3-state Potts model on the stretched diamond lattice, with J₁, J₂, J₃, J₄ and J₄′

The infinite stretched diamond lattice has sites (0,0,0), (1,1,1), repeated with periods (2,2,0), (2,−2,0) and (2,0,2), with metric R² = x² + y² + 3z². Each site has one of 3 colours s, and H = Σ J δ(sᵢ, sⱼ), counting each pair once, with couplings labelled by symmetry class.

class | R² | example | pairs per site
1 | 5 | (0,0,0) to (1,1,1) | 2
2 | 8 | (0,0,0) to (2,2,0) | 2
3 | 13 | (0,0,0) to (−3,1,1) | 4
4 | 16 | (0,0,0) to (2,0,2), Δz = ±2 | 4
4′ | 16 | (0,0,0) to (4,0,0), Δz = 0 | 2

Bound the ground-state energy per site, E₀, for (J₁, J₂, J₃, J₄, J₄′) = (6, 3, 4, −3, 1), (10, 9, 1, −7, 5) and (8, 2, 1, 1, 1).

With spatial averages P = ⟨δ(sᵢ, sⱼ)⟩, the energy per site is E = 2J₁P₁ + 2J₂P₂ + 4J₃P₃ + 4J₄P₄ + 2J₄′P₄′. An inequality that holds in every state of a small cluster can be averaged over all the cluster's symmetry images. That makes it a linear constraint on these moments in any configuration, periodic or not. Below, a, b, c, … are the values on a cluster's sites, in order, and brackets give the classes of their pairs. Each step adds a constraint that the last optimum violates, and minimizes E again. The steps were picked from a wider search, with the final certificate known.

For (6, 3, 4, −3, 1), E = 12P₁ + 6P₂ + 16P₃ − 12P₄ + 2P₄′. Term by term, E ≥ −12 at the moments (P₁, P₂, P₃, P₄, P₄′) = (0, 0, 0, 1, 0).
On the triangle a (2,−2,0), b (0,0,0), c (2,0,2) [ab in class 2; ac, bc in 4], weights 1, 1, −1 give ⟨Σ N²⟩ = 3 + 2P₂ − 4P₄ ≥ 1, or L₁ = 1 + P₂ − 2P₄ ≥ 0. Here N is the total weight of the sites of one colour, and 3 integers with a given sum have the least Σ N² when as equal as possible. It was −1 at the last optimum; now linear programming gives E ≥ −6 at (0, 0, 0, 1/2, 0).
On the tetrahedron a (0,0,0), b (4,0,0), c (3,−1,1), d (1,1,1) [ad, bc in 1; cd in 2; ac, bd in 3; ab in 4′], unit weights give ⟨Σ N²⟩ = 4 + 4P₁ + 2P₂ + 4P₃ + 2P₄′ ≥ 4+1+1, or L₂ = −1 + 2P₁ + P₂ + 2P₃ + P₄′ ≥ 0. It was −1, but (0, 1, 0, 1, 0) still reaches −6.
On (0,0,0), (4,0,0), (2,0,2) [ac, bc in 4; ab in 4′], weights 1, 1, −1 give ⟨Σ N²⟩ = 3 − 4P₄ + 2P₄′ ≥ 1, or L₃ = 1 − 2P₄ + P₄′ ≥ 0. It was −1; now E ≥ −5 at (0, 1/2, 0, 3/4, 1/2).
On a (0,0,0), b (4,0,0), c (2,2,0), d (3,−1,1), e (1,1,1), f (2,0,2) [ae, bd, ce, df, ef in 1; ac, bc, de in 2; ad, be, cd in 3; af, bf, cf in 4; ab in 4′], weights 1, 1, 1, 1, 1, −1 give ⟨Σ N²⟩ = 6 + 2P₁ + 6P₂ + 6P₃ − 6P₄ + 2P₄′ ≥ 4+1+1, or L₄ = P₁ + 3P₂ + 3P₃ − 3P₄ + P₄′ ≥ 0. It was −1/4; now E ≥ −24/5 at (0, 3/5, 0, 4/5, 3/5).
On a (2,−2,0), b (0,0,0), c (4,0,0), d (2,2,0), e (3,−1,1), f (1,1,1), g (2,0,2) [ae, bf, ce, df, eg, fg in 1; ab, ac, bd, cd, ef in 2; af, be, cf, de in 3; ag, bg, cg, dg in 4; ad, bc in 4′], weights 1, 1, 1, 1, 1, 1, −2 give ⟨Σ N²⟩ = 10 + 10P₂ + 8P₃ − 16P₄ + 4P₄′ ≥ 4+1+1, or L₅ = 2 + 5P₂ + 4P₃ − 8P₄ + 2P₄′ ≥ 0. It was −1/5; now E ≥ −14/3 at (0, 2/3, 0, 5/6, 2/3).
The certificate is E + 14/3 = (8/3)L₁ + (2/3)L₃ + (2/3)L₅ + 12P₁ + (40/3)P₃, in which no term is negative. From above, a search of periodic cells suggests colour 1 where y ≡ 0, 2, 4 mod 9; colour 2 for 1, 6, 8; otherwise colour 3 (18-site cell). Per cell 0 of 36, 24 of 36, 0 of 72, 60 of 72 and 24 of 36 pairs are alike, which matches the optimum, so E₀ = −14/3.
Relative to the ordering energy (a uniformly random configuration’s energy minus this one’s), 8 + 14/3 = 38/3, the gap went 58%, 11%, 11%, 2.6%, 1.1%, 0, and dropping one constraint reopens it to 4.2% (L₁), 2.6% (L₃) or 1.1% (L₅). As P₄′ = 2/3 − (5/3)L₁ + (1/3)L₃ + (1/3)L₅ − (4/3)P₃, any configuration within ε of E₀ has 2/3 − (5/8)ε ≤ P₄′ ≤ 2/3 + (1/2)ε.

For (10, 9, 1, −7, 5), E = 20P₁ + 18P₂ + 4P₃ − 28P₄ + 10P₄′. With L₁ to L₅, E ≥ −12 at (0, 0, 1/2, 1/2, 0).
On the tetrahedron a (0,0,0), b (4,0,0), c (2,2,0), d (2,0,2) [ac, bc in 2; ad, bd, cd in 4; ab in 4′], weights 1, 1, 1, −1 give ⟨Σ N²⟩ = 4 + 4P₂ − 6P₄ + 2P₄′ ≥ 1+1, or L₆ = 1 + 2P₂ − 3P₄ + P₄′ ≥ 0. It was −1/2; now E ≥ −110/13 at (0, 4/13, 3/13, 8/13, 3/13).
On a (2,−2,0), b (0,0,0), c (4,0,0), d (2,2,0), e (2,0,2) [ab, ac, bd, cd in 2; ae, be, ce, de in 4; ad, bc in 4′], weights 1, 1, 1, 1, −2 give ⟨Σ N²⟩ = 8 + 8P₂ − 16P₄ + 4P₄′ ≥ 1+1, or L₇ = 3 + 4P₂ − 8P₄ + 2P₄′ ≥ 0. It was −3/13; now E ≥ −8 at (0, 1/10, 3/10, 1/2, 3/10).
On a (3,1,−1), b (0,0,0), c (4,0,0), d (2,2,0), e (1,1,1) [ac, ad, be, de in 1; bd, cd in 2; ab, ce in 3; ae in 4; bc in 4′], unit weights give ⟨Σ N²⟩ = 5 + 8P₁ + 4P₂ + 4P₃ + 2P₄ + 2P₄′ ≥ 4+4+1, or L₈ = −2 + 4P₁ + 2P₂ + 2P₃ + P₄ + P₄′ ≥ 0. It was −2/5; now E ≥ −15/2 at (0, 1/4, 1/2, 1/2, 0).
On a (2,−2,0), b (0,0,0), c (4,0,0), d (2,2,0), e (3,−1,1), f (1,1,1), g (2,0,2), with [ab] for δ(a, b), add these lines, whose means follow the arrows:
  [ae] + [bf] + [ce] + [df] + [eg] + [fg] → 6P₁
  2([ab] + [cd]) + [ac] + [bd] → 6P₂
  −3([ag] + [bg] + [cg] + [dg]) → −12P₄
  2([ad] + [bc]) → 4P₄′
Over 3⁷ states the least sum is −4, so L₉ = 2 + 3P₁ + 3P₂ − 6P₄ + 2P₄′ ≥ 0. It was −1/4; now E ≥ −65/9 at (0, 2/9, 2/9, 11/18, 1/2).
On a (0,0,0), b (4,0,0), c (2,2,0), d (3,−1,1), e (1,1,1) [ae, bd, ce in 1; ac, bc, de in 2; ad, be, cd in 3; ab in 4′], unit weights give ⟨Σ N²⟩ = 5 + 6P₁ + 6P₂ + 6P₃ + 2P₄′ ≥ 4+4+1, or L₁₀ = −2 + 3P₁ + 3P₂ + 3P₃ + P₄′ ≥ 0. It was −1/6; now E ≥ −7 at (0, 0, 1/2, 1/2, 1/2).
The certificate is E + 7 = L₇ + (10/3)L₉ + (4/3)L₁₀ + 6P₁. Take colour 1 where y ≡ 0 mod 3; colour 2 for 1; otherwise colour 3 (6-site cell). Per cell 0 of 12, 0 of 12, 12 of 24, 12 of 24 and 6 of 12 pairs are alike, which matches the optimum, so E₀ = −7.
Relative to the ordering energy, 8 + 7 = 15, the gap went 33%, 9.7%, 6.7%, 3.3%, 1.5%, 0, and dropping one constraint reopens it to 3.3% (L₉) or 1.5% (L₁₀). Dropping just L₇ costs nothing. For general couplings the multipliers are 4J₂ − 6J₃ + 2J₄ − 3J₄′ on L₇, 4J₂ − 8J₃ + 4J₄ on L₈, (20J₃ + 12J₄′ − 14J₂ − 8J₄)/3 on L₉, (20J₃ − 8J₂ − 8J₄)/3 on L₁₀ and 2J₁ + 6J₂ − 8J₃ − 12J₄′ on P₁. Varying J₄′ alone, the proof holds for 25/6 ≤ J₄′ ≤ 16/3.

For (8, 2, 1, 1, 1), E = 16P₁ + 4P₂ + 4P₃ + 4P₄ + 2P₄′. With L₁ to L₁₀, E ≥ 4 at (0, 0, 1/2, 0, 1).
On the tetrahedron a (−1,1,−1), b (0,0,0), c (2,2,0), d (1,1,1) [ab, bd, cd in 1; bc in 2; ac in 3; ad in 4], unit weights give ⟨Σ N²⟩ = 4 + 6P₁ + 2P₂ + 2P₃ + 2P₄ ≥ 4+1+1, or L₁₁ = −1 + 3P₁ + P₂ + P₃ + P₄ ≥ 0. It was −1/2, but (0, 0, 1, 0, 0) still reaches 4.
On the tetrahedron a (0,0,0), b (2,2,0), c (1,1,1), d (2,0,2) [ac, bc, cd in 1; ab in 2; ad, bd in 4], unit weights give ⟨Σ N²⟩ = 4 + 6P₁ + 2P₂ + 4P₄ ≥ 4+1+1, or L₁₂ = −1 + 3P₁ + P₂ + 2P₄ ≥ 0. It was −1, but (0, 1, 0, 0, 0) still reaches 4.
On a (0,0,0), b (4,0,0), c (3,−1,1), d (1,1,1), e (2,0,2) [ad, bc, ce, de in 1; cd in 2; ac, bd in 3; ae, be in 4; ab in 4′], unit weights give ⟨Σ N²⟩ = 5 + 8P₁ + 2P₂ + 4P₃ + 4P₄ + 2P₄′ ≥ 4+4+1, or L₁₃ = −2 + 4P₁ + P₂ + 2P₃ + 2P₄ + P₄′ ≥ 0. It was −1; now E ≥ 14/3 at (0, 1/3, 1/3, 1/3, 1/3).
On a (2,0,−2), b (1,−1,−1), c (3,1,−1), d (2,−2,0), e (0,0,0), f (4,0,0), g (2,2,0), k (3,−1,1), l (1,1,1), m (2,0,2), add:
  14([bd] + [be] + [cf] + [cg] + [dk] + [el] + [fk] + [gl]) + 12([ab] + [ac] + [km] + [lm]) → 160P₁
  14([de] + [df] + [eg] + [fg]) + 6([bc] + [kl]) → 68P₂
  9([bf] + [bg] + [cd] + [ce] + [dl] + [ek] + [fl] + [gk]) → 72P₃
  7([ad] + [ae] + [af] + [ag] + [dm] + [em] + [fm] + [gm]) + 4([bk] + [bl] + [ck] + [cl]) → 72P₄
  14([dg] + [ef]) → 28P₄′
Over 3¹⁰ states the least sum is 84, so L₁₄ = −21 + 40P₁ + 17P₂ + 18P₃ + 18P₄ + 7P₄′ ≥ 0. It was −1; now E ≥ 52/11 at (0, 3/11, 6/11, 4/11, 0).
On a (0,0,0), b (4,0,0), c (3,−1,1), d (1,1,1), e (2,0,2), add:
  [ad] + [bc] + [ce] + [de] → 4P₁
  −[cd] → −P₂
  −([ac] + [bd]) → −2P₃
  −([ae] + [be]) → −2P₄
  [ab] → P₄′
Over 3⁵ states the least sum is −2, so L₁₅ = 2 + 4P₁ − P₂ − 2P₃ − 2P₄ + P₄′ ≥ 0. It was −1/11; now E ≥ 19/4 at (0, 1/4, 17/32, 3/8, 1/16).
The certificate is E − 19/4 = (1/4)L₁₄ + (1/4)L₁₅ + 5P₁. Take colour 1 at (1,1,−3), (6,0,−2), (0,6,−2), (3,1,−1), (1,3,−1), (0,0,0), (−2,2,0), (3,−1,1), (5,1,1), (−2,0,2), (0,2,2), (3,1,3), (1,7,3), (2,−2,4), (0,4,4), (1,1,5); colour 2 at (0,0,−4), (2,0,−2), (−1,1,−1), (1,7,−1), (2,−2,0), (0,4,0), (1,1,1), (3,3,1), (6,0,2), (0,6,2), (1,−1,3), (−1,1,3), (4,0,4), (−1,3,5), (1,5,5), (2,0,6); otherwise colour 3, with periods (4,4,0), (−4,8,0), (2,2,8) (48-site cell). Per cell 0 of 96, 36 of 96, 84 of 192, 72 of 192 and 0 of 96 pairs are alike, and the moments are (0, 3/8, 7/16, 3/8, 0), so E₀ = 19/4.
Relative to the ordering energy, 10 − 19/4 = 21/4, the gap went 14%, 14%, 14%, 1.6%, 0.43%, 0, and dropping one constraint reopens it to 1.6% (L₁₄) or 0.43% (L₁₅). The simpler choice of colour 1 at (2,0,−2), (1,3,−1), (0,0,0), (3,3,1), (1,5,1), (0,−2,2), (0,2,2), (3,1,3), (0,4,4), (1,1,5); colour 2 at (0,0,−4), (0,2,−2), (3,1,−1), (0,−4,0), (0,4,0), (1,1,1), (5,1,1), (1,−1,3), (−1,1,3), (2,2,4); otherwise colour 3, with periods (6,2,0), (−2,6,0), (2,4,6) (30-site cell) has moments (0, 1/5, 1/2, 2/5, 1/5), so the certificate's nonzero term is L₁₅ = 1/5, and it lies (1/4)·(1/5) = 1/20 above the lower bound.

The searches whose results were kept took 2 s.